Completing the square for H₄³⁺ as a disphenoid

Nuclei 1,2 (charge 1) are at height z = 1, 1.25 from the z axis, at azimuths 0° and 180°; nuclei 3,4 (charge 1) are at height z = −1, 1.25 from the z axis, at azimuths 90° and 270°. They are held fixed. An electron in ℝ³, at distances r₁, …, r₄ from them, has H = −½Δ − 1/r₁ − 1/r₂ − 1/r₃ − 1/r₄ in atomic units. We bound its ground energy E from below by an inequality that holds point by point.

Bounds are rounded outwards (lower ones down, upper ones up), and the proved floor on W also leaves a small margin. Gaps, and the percentages of them closed, come from the printed numbers.

For any real vector field F, ‖∇ψ + Fψ‖² ≥ 0 shows that E is at least the infimum of W = V + ½div F − ½|F|², V being H's potential. With unit vectors uᵢ pointing away from the nuclei, div uᵢ = 2/rᵢ. So F = u₁ + u₂ + u₃ + u₄ cancels V exactly, but reaches |F| = 4 far away and proves only E ≥ −8.

The point group D₂d makes all 4 sites equivalent. The distances are
site | to 1 | to 2 | to 3 | to 4
1 | 0 | 2.5 | 2.67 | 2.67

Keep those cusps but let F = Σ fᵢuᵢ weaken with tᵢ = rᵢ/(rᵢ + 2). Then V + ½div F = Σ [(fᵢ − Zᵢ)/rᵢ + ½uᵢ·∇fᵢ], Zᵢ being the charges. Tuning the coefficients, and then searching among round ones nearby, gives
f₁ = 1 − 1.6t₁ − 2t₁² + 1.1t₁t₂ + t₁(t₃+t₄),
and the others by symmetry. Far away every t is 1, so Σ fᵢ = 4×0.5 = 2 and W = −2. At some nearer points, in floating point, with W from the two rounded columns before it:
point | all tᵢ | all fᵢ | V + ½div F | ½F² | W
centroid | 0.44 0.44 0.44 0.44 | 0.51 0.51 0.51 0.51 | −1.991 | 0.000 | −1.991
midway 1–2 | 0.38 0.38 0.54 0.54 | 0.67 0.67 0.29 0.29 | −1.751 | 0.118 | −1.869
midway 1–3 | 0.40 0.53 0.40 0.53 | 0.64 0.32 0.64 0.32 | −1.770 | 0.134 | −1.904
2 beyond 1, seen from the centroid | 0.50 0.68 0.69 0.69 | 0.77 0.30 0.28 0.28 | −0.626 | 1.238 | −1.864
At a nucleus W stays finite, but can depend on the direction of approach: −1.74 ± 0.08 at 1. The lowest value that a search finds is −2.0000, far away. Points prove nothing between them, so interval arithmetic covers space, up to symmetry, with about 40000 boxes, and proves W ≥ −2.001 in all of them and beyond. Hence E ≥ −2.001.

W is concave in the coefficients, so tuning them is a convex problem. The proved floors below come from unrounded coefficients, tuned with a penalty on their size and a margin far away to spare boxes; the last column is the optimum without those, on sample points and uncertified. If ten million boxes give no proof, the penalty is raised, and the table counts only the last try. Gaps are measured from the top of −1.9296 ≤ E ≤ −1.9285, which 19 Sturmian shells give in 2.3 s.
terms in fᵢ | coefficients | E ≥ | gap/(−E) | boxes | time | optimum
tᵢ | 1 | −3.24 | 68% | 1000 | 0.5 s | −3.22
up to tᵢ² | 2 | −3.15 | 63% | 2000 | 0.3 s | −3.10
up to tᵢ⁴ | 4 | −2.18 | 13% | 30000 | 0.7 s | −2.17
up to tᵢ², tᵢtⱼ | 4 | −1.99 | 3.2% | 60000 | 0.9 s | −1.987
up to tᵢ³, tᵢtⱼ | 5 | −1.982 | 2.8% | 80000 | 2.0 s | −1.980
up to tᵢ⁴, tᵢtⱼ, tᵢ²tⱼ, tᵢtⱼ² | 10 | −1.972 | 2.3% | 400000 | 3.2 s | −1.970

From the optimum −3.10, two more powers of tᵢ close 79% of the gap, and the products tᵢtⱼ instead close 95%. In the second row, 93% of the optimum's Lagrange multipliers sit within 0.1 of {1–4}, where W swings over −2.41 ± 0.69 with the direction. With the products that swing is ± 0.05. Leaving out one product and its symmetric partners lowers the optimum −1.987 to −2.421 for t₁t₃ (2.67 apart) and −2.225 for t₁t₂ (2.5 apart).